Boundary terms in a cluster bound for the periodic Anderson model on the dimerized chain at n = 2

Spin-½ electrons move on an infinite one-dimensional lattice with sites A and B in each cell. Each site i also has a second orbital, labelled i′. Each cell's bonds, with the far end's cell offset in brackets, are of two types:
  α (strong): A–B, with t = 1
  β (weak): B–A(1), with t = 0.8
Each site has two bonds.

  H = −Σ_bonds t T_ij + Σ_sites [U₂ d_i′ − v T_ii′],

with T_ij = Σ_σ (c†_iσ c_jσ + h.c.), n_i = n_i↑ + n_i↓ and d_i = n_i↑ n_i↓. Here U₂ = 4 and v = 0.75. There are n = 2 electrons per site, or 4 per cell, and e is the ground-state energy per site.

Take the cluster A0 B0 A1, with sites numbered 1 to 3 in that order. Sites are named by position, so B1 is site B of cell 1. Which equalities between the means of equivalent operators raise its lower bound on e most, once the weights of H's own terms are optimized?

Bounds are rounded outwards (lower ones down, upper ones up). Gaps and percentages come from the printed numbers.

Averaging a ground state over the lattice's symmetries keeps its energy and gives equivalent terms equal means. All sites are equivalent. So if a cluster operator h has the same total coefficient, for each type of term, as one cell of H − μ Σ (n_i + n_i′), then 2e − 4μ = ⟨h⟩, which is at least the lowest level λ of h over all sectors of particle number and Sᶻ. Each bound has its own best μ, and a cluster's means refer to a mixture of the lowest states of h with the right density. The cluster has the bonds α 12, β 23. Equal weights give
  h = −0.5(T_11′ + T_22′ + T_33′) − T_12 − 0.8 T_23 + (8/3)(d_1′ + d_2′ + d_3′) − μ[(2/3)(n_1 + n_1′ + n_2 + n_2′ + n_3 + n_3′)],
and e ≥ −1.8079 at μ ≈ 0.64. The largest sector has 400 states. Some of the means that should agree are (uncertified)
  T_11′ 1.059, T_22′ 0.789, T_33′ 1.327;
  n_1 1.241, n_2 1.093, n_3 1.316;
  n_1′ 0.788, n_2′ 0.871, n_3′ 0.692.
The optimized weights, at μ = 0.47, round to
  h = −0.11 T_11′ − 1.37 T_22′ − 0.02 T_33′ − T_12 − 0.8 T_23 + 0.68 d_1′ + 7.17 d_2′ + 0.15 d_3′ − 0.15 n_1 − 0.77 n_2 − 0.02 n_3 − 0.12 n_1′ − 0.8 n_2′ − 0.02 n_3′.
With 0, 1, 2, … electrons the lowest levels are about 0.00, −2.53, −4.82, −5.05, −5.22, −5.263, −5.284, −5.277, −5.15, −4.69, −4.09, −2.39, 4.24. The proved minimum gives e ≥ [−5.2844 + 0.47 × 4]/2 = −1.7022.

Upper bounds come from trial states. Uncorrelated sites, filled at random so as to minimize just the on-site terms, have energy about −1.1749. A Hartree–Fock state (local spins up to 0.37 per orbital, hardly any net spin) gives e ≤ −1.5310. Matrix-product states of bond dimension 16, 40 and 100 give e ≤ −1.6062, −1.6101 and −1.6102. A gap is the distance from a lower bound to −1.6102, relative to the energy −1.1749 + 1.6102 = 0.4353 gained over the uncorrelated sites.

If operators F and G are equivalent in the lattice, a multiple of F − G may be added to h, and the best one forces ⟨F⟩ = ⟨G⟩. We write S_i for the spin at i, X_ij = Σ_σ (c†_iσ c_jσ + h.c.) n_i,−σ and S_ij = ½ c†_i σ c_j + h.c. (σ being the Pauli matrices). For the five types of operator whose means disagree most, among simple ones on up to three orbitals, imposing just the most violated relation gives
  S_3′·S_2′3 − S_2′·S_23′, with mean 0.203: e ≥ −1.6975;
  n_2′ T_23′ − n_3′ T_2′3, with mean 0.167: e ≥ −1.6981;
  n_3 T_23′ − n_2 T_2′3, with mean 0.163: e ≥ −1.7002;
  n_3 S_2·S_2′ − n_2 S_3·S_3′, with mean 0.155: e ≥ −1.6953;
  T_23′ − T_2′3, with mean 0.153: e ≥ −1.6994.
Each step below makes such trials and keeps the best, reoptimizing all coefficients. An arrow is a translation, and ~ another symmetry.
step | F | G | their sites | ⟨F⟩, ⟨G⟩ before | both after | lower bound | its rise as a share of the starting gap
1 | n_3 S_2·S_2′ | n_2 S_3·S_3′ | A1 B0 ~ B0 A1 | −0.218, −0.373 | −0.235 | −1.6953 | 7.5%
2 | n_1 S_2·S_2′ | n_2 S_1·S_1′ | A0 B0 ~ B0 A0 | −0.225, −0.336 | −0.255 | −1.6894 | 6.4%
3 | n_2′ T_1′2 | n_1′ T_12′ | B0 A0 ~ A0 B0 | 0.013, −0.102 | −0.037 | −1.6870 | 2.6%
4 | n_2′ T_23′ | n_3′ T_2′3 | B0 A1 ~ A1 B0 | 0.063, −0.064 | 0.021 | −1.6840 | 3.3%
5 | X_2′1 | X_1′2 | B0 A0 ~ A0 B0 | 0.055, −0.001 | 0.037 | −1.6810 | 3.3%
6 | X_2′3 | X_3′2 | B0 A1 ~ A1 B0 | 0.061, 0.001 | 0.044 | −1.6785 | 2.7%
7 | n_2 n_2′ n_3′ | n_2′ n_3 n_3′ | B0 A1 ~ B0 A1 | 0.571, 0.538 | 0.558 | −1.6774 | 1.2%
8 | S_2′·S_3 | S_2·S_3′ | B0 A1 ~ B0 A1 | 0.042, 0.019 | 0.027 | −1.6768 | 0.7%
9 | S_1·S_2′ | S_1′·S_2 | A0 B0 ~ A0 B0 | 0.044, 0.022 | 0.029 | −1.6760 | 0.9%

Optimizing the weights of H's terms imposes 8 relations and gives −1.7022. Whole families (on any orbitals, primed or not), with P_ij = c†_i↑ c†_i↓ c_j↓ c_j↑ + h.c., Y_ij = Σ_σ (c†_iσ c_jσ + h.c.)(n_i,−σ − n_j,−σ)² and R_kij = c†_k↑ c†_k↓ (c_i↓ c_j↑ + c_j↓ c_i↑) + h.c., add to that:
family | more relations | lower bound | share of that gap closed
+ n_k S_i·S_j | 12 | −1.6825 | 21%
+ S_i·S_j | 4 | −1.6840 | 20%
+ n_k T_ij | 12 | −1.6849 | 19%
+ S_k·S_ij | 12 | −1.6856 | 18%
+ d_k S_i·S_j | 12 | −1.6868 | 17%
+ n_k n_i n_j | 4 | −1.6907 | 13%
+ n_i n_j | 4 | −1.6908 | 12%
+ n_i d_j | 12 | −1.6912 | 12%
+ T_ij | 2 | −1.6922 | 11%
+ X_ij | 12 | −1.6934 | 10%
+ R_kij | 12 | −1.6950 | 7.8%
+ d_k T_ij | 12 | −1.6950 | 7.8%
+ d_i | 2 | −1.6970 | 5.7%
+ Y_ij | 4 | −1.6974 | 5.2%
+ P_ij | 4 | −1.6992 | 3.3%
+ d_i d_j | 4 | −1.7006 | 1.7%
+ the families on up to two orbitals together | 48 | −1.6742 | 30%
+ the families on up to three orbitals together | 124 | −1.6714 | 33%
The first eight families' largest mismatches at the optimized weights are n_3 S_2·S_2′ −0.218 against n_2 S_3·S_3′ −0.373; S_2·S_2′ −0.179 against S_3·S_3′ −0.292; n_2′ T_23′ 0.070 against n_3′ T_2′3 −0.097; S_3′·S_2′3 0.326 against S_2′·S_23′ 0.123; d_3 S_2·S_2′ −0.041 against d_2 S_3·S_3′ −0.111; n_2 n_3 n_3′ 0.924 against n_2 n_2′ n_3 0.832; n_1′ n_2 0.942 against n_1 n_2′ 0.911; n_3 d_2 0.370 against n_2 d_3 0.307.
The last row took 44 s from a warm start, and the nine chosen relations reach 85% of its gain over their starting point.

The gap 0.0612 of the best bound splits among the terms of H by the difference of their uncertified means:
term | coefficient per site | mean in the bound | in the best trial state | part of the gap
d_i′ | 4 | 0.0182 | 0.0214 | 0.013
T_ii′ | −0.75 | 1.1070 | 1.1865 | −0.060
T_ij on α bonds | −0.5 | 1.0804 | 1.0130 | 0.034
T_ij on β bonds | −0.4 | 0.9340 | 0.7483 | 0.074

Result: −1.6714 ≤ e ≤ −1.6102, a gap of 14%. The lower bound comes from adding the families on up to three orbitals together, by a separate certificate that is not shown. The best mean-field energy found, −1.5310, is too high by 0.0792 to 0.1404.